Which solvable potential comes closest to an ion with a frozen exponential core?

In the continuum in three dimensions, H = −½∇² + V(r) in atomic units, with V(r) = −6/r − 2(1/r + 6)e^(−12r). With n radial nodes, bound the levels (n = 0, ℓ = 0), (n = 0, ℓ = 1), (n = 1, ℓ = 0) and (n = 2, ℓ = 0) by pointwise comparison with solvable potentials. Errors, in brackets, are relative to the binding energy.

Bounds are rounded outwards (lower ones down, upper ones up). Errors and the gap come from the printed numbers.

Let U be V plus the centrifugal term. If U − W ≥ c everywhere, min–max puts each level above c plus W's level, and U − W ≤ c puts it below. Each c is proved in interval arithmetic, for rounded parameters. Only some of the forms tried are listed. On each side the last is the best, leaving aside any that barely improves on a simpler one. Errors are measured from the middle of the node count's interval.

For n = 0, ℓ = 0, U = −6/r − 2(1/r + 6)e^(−12r), and a validated node count gives −23.583 < E < −23.582.
- The Coulomb form, W = ½[s(s − 1)/r² − b/r], has the level ½[−b²/(2n + 2s)²]. With s = 1 and b = 16: W = −8/r and U − W ≥ 0, tightest at r = ∞. Adding ½[−(16/2)²] ≈ −32.00 gives E ≥ −32.0 (36%).
- Kratzer, with s = 0.92 and b = 13.4: W = −0.0368/r² − 6.7/r and U − W ≥ −0.18, tightest at r ≈ 0.060 and ∞. Adding ½[−(13.4/1.84)²] ≈ −26.52 gives E ≥ −26.7 (13%).
- The Eckart form, W = ½[s(s − 1)α²/sinh²(αr) − bα coth(αr)], has the level ½[−b²/(2n + 2s)² − α²(n + s)²] if b > 2α(n + s)². With α = 2.8, s = 1 and b = 16: W = −22.4 coth(2.8r) and U − W ≥ 12, tightest at r = 0. Adding ½[−(16/2)² − 2.8²] ≈ −35.920 gives E ≥ −23.92 (1.4%).
- Coulomb, with s = 1 and b = 15.1: W = −7.55/r and U − W ≤ 6.18, tightest at r ≈ 0.14. Adding ½[−(15.1/2)²] ≈ −28.50 gives E ≤ −22.3 (5.4%).
- Eckart, with α = 0.94, s = 1 and b = 15.3: W = −7.191 coth(0.94r) and U − W ≤ 7.24, tightest at r ≈ 0.13 and ∞. Adding ½[−(15.3/2)² − 0.94²] ≈ −29.70 gives E ≤ −22.4 (5.0%).
- From above, the search found no gain from moving s away from 1 in the Coulomb form.
The gap is 6.4%. This is how far the two best curves lie from U:
r | 0.037 | 0.088 | 0.18 | 0.32 | 0.52
probability inside r | 2% | 15% | 50% | 85% | 98%
Eckart, below | 0.46 | 0.48 | 0.15 | 0.22 | 1.41
Eckart, above | 4.93 | 0.37 | 0.33 | 1.76 | 2.94

For n = 0, ℓ = 1, U = −6/r − 2(1/r + 6)e^(−12r) + 1/r², and a validated node count gives −4.5945 < E < −4.5944.
- Kratzer, with s = 1.9 and b = 11.3: W = 0.855/r² − 5.65/r and U − W ≥ −0.212, tightest at r ≈ 0.81. Adding ½[−(11.3/3.8)²] ≈ −4.4214 gives E ≥ −4.634 (0.86%).
- The oscillator form, W = ½[s(s − 1)/r² + b²r²], has the level ½[b(4n + 2s + 1)]. With s = 2 and b = 2.3: W = 1/r² + 2.645r² and U − W ≤ −8.63, tightest at r ≈ 1.0. Adding ½[2.3·5] ≈ 5.750 gives E ≤ −2.88 (37%).
- Coulomb, with s = 2 and b = 12.1: W = 1/r² − 6.05/r and U − W ≤ 0.0719, tightest at r ≈ 0.60. Adding ½[−(12.1/4)²] ≈ −4.5753 gives E ≤ −4.503 (2.0%).

For n = 1, ℓ = 0, U = −6/r − 2(1/r + 6)e^(−12r), and a validated node count gives −5.016 < E < −5.015.
- Coulomb, with s = 1 and b = 16: W = −8/r and U − W ≥ 0, tightest at r = ∞. Adding ½[−(16/4)²] ≈ −8.000 gives E ≥ −8.00 (60%).
- Kratzer, with s = 0.82 and b = 12.5: W = −0.0738/r² − 6.25/r and U − W ≥ 0, tightest at r = ∞. Adding ½[−(12.5/3.64)²] ≈ −5.896 gives E ≥ −5.90 (18%).
- Eckart, with α = 0.82, s = 0.95 and b = 14.2: W = −0.0159695/sinh²(0.82r) − 5.822 coth(0.82r) and U − W ≥ 2.629, tightest at r ≈ 0.90. Adding ½[−(14.2/3.9)² − 1.599²] ≈ −7.907 gives E ≥ −5.28 (5.3%).
- Coulomb, with s = 1 and b = 12.1: W = −6.05/r and U − W ≤ 0.072, tightest at r ≈ 0.60. Adding ½[−(12.1/4)²] ≈ −4.575 gives E ≤ −4.50 (10%).

For n = 2, ℓ = 0, U = −6/r − 2(1/r + 6)e^(−12r), and a validated node count gives −2.146 < E < −2.145.
- Coulomb, with s = 1 and b = 16: W = −8/r and U − W ≥ 0, tightest at r = ∞. Adding ½[−(16/6)²] ≈ −3.556 gives E ≥ −3.56 (66%).
- Kratzer, with s = 0.75 and b = 12.1: W = −0.09375/r² − 6.05/r and U − W ≥ 0, tightest at r = ∞. Adding ½[−(12.1/5.5)²] ≈ −2.420 gives E ≥ −2.42 (13%).
- Eckart, with α = 0.29, s = 0.91 and b = 13.4: W = −0.003443895/sinh²(0.29r) − 1.943 coth(0.29r) and U − W ≥ 0.726, tightest at r ≈ 2.1. Adding ½[−(13.4/5.82)² − 0.8439²] ≈ −3.007 gives E ≥ −2.29 (6.7%).
- Coulomb, with s = 1 and b = 12: W = −6/r and U − W ≤ 0, tightest at r = ∞. Adding ½[−(12/6)²] ≈ −2.000 gives E ≤ −2.00 (6.8%).

By these comparisons, the step from (n = 1, ℓ = 0) up to (n = 0, ℓ = 1) is between −0.14 and 0.78, which leaves their order open.